CF₃ torsion in 2-(trifluoromethyl)thiophene: the A–E splitting

The CF₃ group of 2-(trifluoromethyl)thiophene (SMILES FC(F)(F)c1cccs1) turns about its C–C bond. In cm⁻¹, on 2π-periodic functions,

H = −0.366 d²/dφ² + V, V = 87(1 − cos 3φ)/2 − 42(1 − cos 6φ)/2.

V was fitted to MP2/def2-TZVP energies along a relaxed scan, and F = 0.366 comes from the reduced moment of inertia; the rounded numbers define H.

H mixes the waves exp(imφ) only within a class of m modulo 3. Let E_A and E_E be the lowest levels for m ≡ 0 and m ≡ 1, and bound δ = E_E − E_A. All claims are about this model, not about experiment.

Bounds, including derived ones, are rounded outwards (lower ones down, upper ones up). Widths, ratios and the difference of two Ritz values come from the printed numbers.

With c = cos 3φ, V = 1.5 − 43.5c + 42c² ≥ −9.8. The positive function exp(bc) has local energy Hψ/ψ = V + 3.294(bc − b²(1 − c²)). At b = 0.3 that is 1.20354 − 42.5118c + 42.29646c², least at c = 0.503, so by Barta's inequality both levels are at least −9.48.

In plane waves the diagonal is 0.366m² + 22.5, and m is coupled to m ± 3 by −21.75 and to m ± 6 by 10.5. For E_E keep the 5 waves m = −5, −2, 1, 4, 7, whose diagonal entries are 31.65, 23.964, 22.866, 28.356, 40.434. The lowest eigenvector of this block is about (0.194, 0.642, 0.700, 0.241, −0.049), and gives E_E ≤ −2.39.

Since V ≥ −9.8 and E_E ≤ −2.3, on the omitted waves H − E_E is at least the diagonal matrix 0.366m² − 7.5, which is 15.924 at m = −8, 29.1 at m = 10, 36.786 at m = −11 and 54.354 at m = 13, and larger beyond. Eliminating them (a Schur complement) therefore takes at most Σₘ H_am H_mb/(0.366m² − 7.5) from the block, as a matrix in a and b. The corners lose 21.75²/15.924 + 10.5²/36.786 = 32.705 at m = −5 and 21.75²/29.1 + 10.5²/54.354 = 18.285 at m = 7; the off-diagonal entries beside them lose −14.3 and −7.85, and the diagonal loses 6.92 at m = −2 and 3.79 at m = 4. With −8.26 subtracted from its diagonal, the lowered block has the positive pivots 7.205, 17.68, 9.039, 0.8795, 1.7. So E_E ≥ −8.26.

Keeping more waves of least |m| in each class gives:

waves | E_A | E_E | δ | width/final δ | time
1 | ≤ 22.5 | ≤ 22.9 | no bound | – | 1 ms
3 | [−77, −2] | [−475, −1] | [−473, 76] | 3.0×10⁷ | 7 ms
5 | [−5.37, −2.27] | [−8.26, −2.39] | [−6.0, 3.0] | 490000 | 20 ms
7 | [−3.15, −2.92] | [−3.24, −2.87] | [−0.32, 0.28] | 32000 | 30 ms
9 | [−3.0293, −3.0223] | [−3.0296, −3.0227] | [−0.008, 0.007] | 810 | 50 ms
11 | [−3.0287, −3.0261] | [−3.0289, −3.0256] | [−0.0028, 0.0031] | 320 | 70 ms
13 | [−3.0280667, −3.0280589] | [−3.028062, −3.027999] | [−0.4×10⁻⁵, 6.8×10⁻⁵] | 3.9 | 90 ms
15 | [−3.0280664, −3.0280592] | [−3.0280479, −3.0280404] | [1.1×10⁻⁵, 2.6×10⁻⁵] | 0.81 | 100 ms
17 | [−3.028065403, −3.028065338] | [−3.02804696, −3.02804667] | [1.837×10⁻⁵, 1.874×10⁻⁵] | 0.020 | 200 ms
19 | [−3.0280653936, −3.0280653871] | [−3.0280469191, −3.0280469139] | [1.8468×10⁻⁵, 1.8480×10⁻⁵] | 0.00065 | 200 ms
21 | [−3.02806539306, −3.02806539292] | [−3.02804691872, −3.02804691831] | [1.847420×10⁻⁵, 1.847475×10⁻⁵] | 3.0×10⁻⁵ | 200 ms

With 1 wave the omitted floor, −6.506 at |m| = 3, is not above the rounded upper bound 22.5, so E_A has no Schur bound. Barta's bound misses E_A by 6.5, or 350000 times δ, and the Schur bound overtakes it with 5 waves. The two levels' brackets separate with 15 waves. The difference of two Ritz values is no bound: with 13 waves it is 6.0×10⁻⁵. For 2-(trifluoromethyl)thiophene the splitting is 553.84 to 553.86 kHz, 5.05×10⁻⁵ of the free rotor's value 0.366 cm⁻¹.

Changing one thing at a time:

change | waves | E_A | δ | lower end/1.847420×10⁻⁵
cos 6φ term dropped | 19 | [8.2530, 8.2531] | [2.07476×10⁻⁷, 2.07480×10⁻⁷] | 0.0112
coefficient 87 lowered to 74 | 21 | [−5.3425, −5.3424] | [7.602×10⁻⁵, 7.603×10⁻⁵] | 4.11
coefficient 87 raised to 100 | 21 | [−1.1628, −1.1627] | [4.489×10⁻⁶, 4.491×10⁻⁶] | 0.243

Without the term in cos 6φ H is Mathieu's operator with q = 87/3.294 ≈ 26.4117. The deep-well formula 19.764·√(2/π)·q^(3/4)·exp(−4√q) gives 2.170×10⁻⁷, which is 1.05 times the certified 2.07476×10⁻⁷.

Gaps and ratios use the printed bounds unless stated. Intermediate decimals and uncertified values are each rounded from full precision. The final splitting is the row with 21 waves.